Relaxation rate of a kinetically constrained three-state chain

In equilibrium the sites of an infinite chain independently hold 0, 1 or 2, with probabilities 1/4, 1/2 and 1/4. Site i is redrawn at rate 1 in the surroundings 0·0, 0·1, 0·2, 1·1, 1·2, 2·0, 2·1, 2·2 (the dot is site i), and is frozen otherwise. Bound the generator's gap Δ.

All bounds are rounded outwards (lower ones down, upper ones up). The percentage width comes from the printed bounds, as does the percentage after “at least”, which is rounded down.

Minus the generator is H = Σhᵢ, where hᵢ = g(1 − average over site i), and the rate g depends on the context, which is written with a dot for that site. A site with 1 on its right is always mobile, so that string can spread to free any site, and only constants are invariant.

On 2 free sites (in parentheses) between fixed ones, the slowest blocks of H are
0(00,01,02,10,11,12,20,21,22)0 (and 1 more with this spectrum): [[6,−2,−1,−2,0,0,−1,0,0], [−1,5,−1,0,−2,0,0,−1,0], [−1,−2,6,0,0,−2,0,0,−1], [−1,0,0,2,0,0,−1,0,0], [0,−1,0,0,2,0,0,−1,0], [0,0,−1,0,0,2,0,0,−1], [−1,0,0,−2,0,0,6,−2,−1], [0,−1,0,0,−2,0,−1,5,−1], [0,0,−1,0,0,−2,−1,−2,6]]/4, characteristic polynomial x(x − 1)²(x − 2)²(2x² − 4x + 1)², eigenvalues 0, (2 − √2)/2 (×2), 1 (×2), (2 + √2)/2 (×2), 2 (×2)
1(00,01,02,11,12,20,21,22)0: [[3,−2,−1,0,0,0,0,0], [−1,5,−1,−2,0,0,−1,0], [−1,−2,6,0,−2,0,0,−1], [0,−1,0,2,0,0,−1,0], [0,0,−1,0,2,0,0,−1], [0,0,0,0,0,3,−2,−1], [0,−1,0,−2,0,−1,5,−1], [0,0,−1,0,−2,−1,−2,6]]/4, characteristic polynomial x(2x − 1)(2x − 3)(x − 2)(8x² − 16x + 7)(2x² − 4x + 1), eigenvalues 0, (2 − √2)/2, 1/2, (4 − √2)/4, (4 + √2)/4, …

A short certificate, checked exactly, is M = 0.55{h₁,h₂} + 0.45{h₂,h₃} + {h₁,h₃} + ΣᵢΣ_P aᵢ(P) Pᵢ ≥ 0, where h = ΣP, with one projector P for each context:
context | a₁, a₂, a₃ | 1 − Σa
0·0 | −0.2, 0.7, 0.27 | 0.23
0·1 | 0.33, 0.2, 0.24 | 0.23
0·2 | 0.25, 0.25, 0.27 | 0.23
1·1 | 0.34, 0.43, 0 | 0.23
1·2 | 0.42, 0.37, −0.02 | 0.23
2·0 | −0.28, 0.6, 0.45 | 0.23
2·1 | 0.4, 0.25, 0.12 | 0.23
2·2 | 0.4, 0.2, 0.17 | 0.23
The anticommutators have total weight 1 at each distance up to 2, as in H², and farther terms commute and have products ≥ 0. So the translates of M add up to at most H² − 0.23H, and Δ ≥ 0.23.

Upper bounds. A test function Σₓe^(ikx)uₓ gives Δ ≤ f/S, its Dirichlet form over its variance, per site. Below, [w] is 1 where the string w occurs and 0 elsewhere. For u = [10] at k = π, f sums probability × rate × |change|² over one direction of each move that contributes: 0(1→0)0 1/32 × 1/4 × 1; 0(2→1)0 1/64 × 1/2 × 1; 1(1→0)1 1/8 × 1/4 × 1; 1(1→0)2 1/16 × 1/4 × 1; 1(2→0)1 1/16 × 1/4 × 1; 1(2→0)2 1/32 × 1/4 × 1; 2(1→0)0 1/32 × 1/4 × 1; 2(2→1)0 1/64 × 1/2 × 1. S is the Fourier sum of the covariances at all distances. The best few distinct bounds from each length of string, with k the best multiple of π/2 or π/3 for each u:
u | mean | covariance at distance 0, 1, … | k | S | f | Δ ≤
[0] | 1/4 | 3/16 | 0 | 3/16 | 21/128 | 7/8
[10] | 1/8 | 7/64, −1/64 | π | 9/64 | 13/128 | 13/18
[11] | 1/4 | 3/16, 1/16 | 0 | 5/16 | 11/32 | 11/10
[100] | 1/32 | 31/1024, −1/1024, −1/1024 | π | 31/1024 | 15/512 | 30/31
[110] | 1/16 | 15/256, −1/256, −1/256 | π | 15/256 | 15/256 | 1
Optimizing u on 1, 2, 3, 4, 5 sites (2, 6, 18, 54, 162 parameters, 0.2 s) gives Δ ≤ 7/8, 0.663, 0.511, 0.49458, 0.49442 at k = 0, π, π, π, π.

Lower bounds. Let εₘ be the least nonzero level of m consecutive terms with the worst fixed boundary. Terms more than 1 apart commute, so their products are ≥ 0, and ‖h‖ ≤ 1. Squaring the block and adding its translates, as Knabe did, then gives Δ ≥ (mεₘ − 1)/(m − 1), which no length below makes positive. Gosset and Mozgunov's weights j(m + 1 − j) on the terms give (35/32)(ε₅ − 1/7) at m = 5. More flexibly, a semidefinite program makes Σᵢⱼhᵢhⱼ/(m − |i − j|) − γΣhᵢ/m + Y⊗1 − 1⊗Y ≥ 0 on the block, where Y acts on the excited states of m − 1 terms, within each class of strings that they connect. Over all translates Y cancels and only distant products are missing, so H² ≥ γH and Δ ≥ γ.
m | largest matrix | εₘ ≥ | that boundary | Gosset–Mozgunov | unknowns in Y | γ | seconds
2 | 9 | 0.2928 | 0…0 | none | 24 | fails (≈ −0.054) | 0.03
3 | 27 | 0.1390 | 1…0 | none | 316 | 0.431 | 0.1
4 | 81 | 0.1504 | 1…0 | none | 3159 | 0.49365 | 7
5 | 243 | 0.1509 | 1…0 | 0.00879 | – | not run | 0.2

What mattered at m = 3. Each version of that inequality is limited by a worst block state (uncertified), whose products at distance 0, 1, … add up to about the best γ, in units of its energy. With Y = 0 it has 21, 52, 27% of its energy on successive terms, whereas Y forces equal shares.
version | % of its energy in the leading contexts | products by distance | γ
Y = 0 | 2·0: 35, 0·0: 34, 1·1: 19, 1·2: 6, the rest: 6 | 1.000, −1.299, 0.033 | none
no products beyond distance 1 | 1·1: 26, 0·0: 17, 1·2: 16, 2·0: 15, the rest: 26 | 1.000, −0.755 | 0.245
full | 1·1: 30, 1·2: 19, 0·1: 16, 0·0: 11, the rest: 24 | 1.000, −0.666, 0.097 | 0.431

So 0.49365 ≤ Δ ≤ 0.49442, a width of 0.16% of the upper bound. The level ε₅ ≤ 0.1510, with ≈0, 1, 24, 52, 23% of its energy on successive terms, lies at least 69% below Δ: the ends put it inside the bulk gap.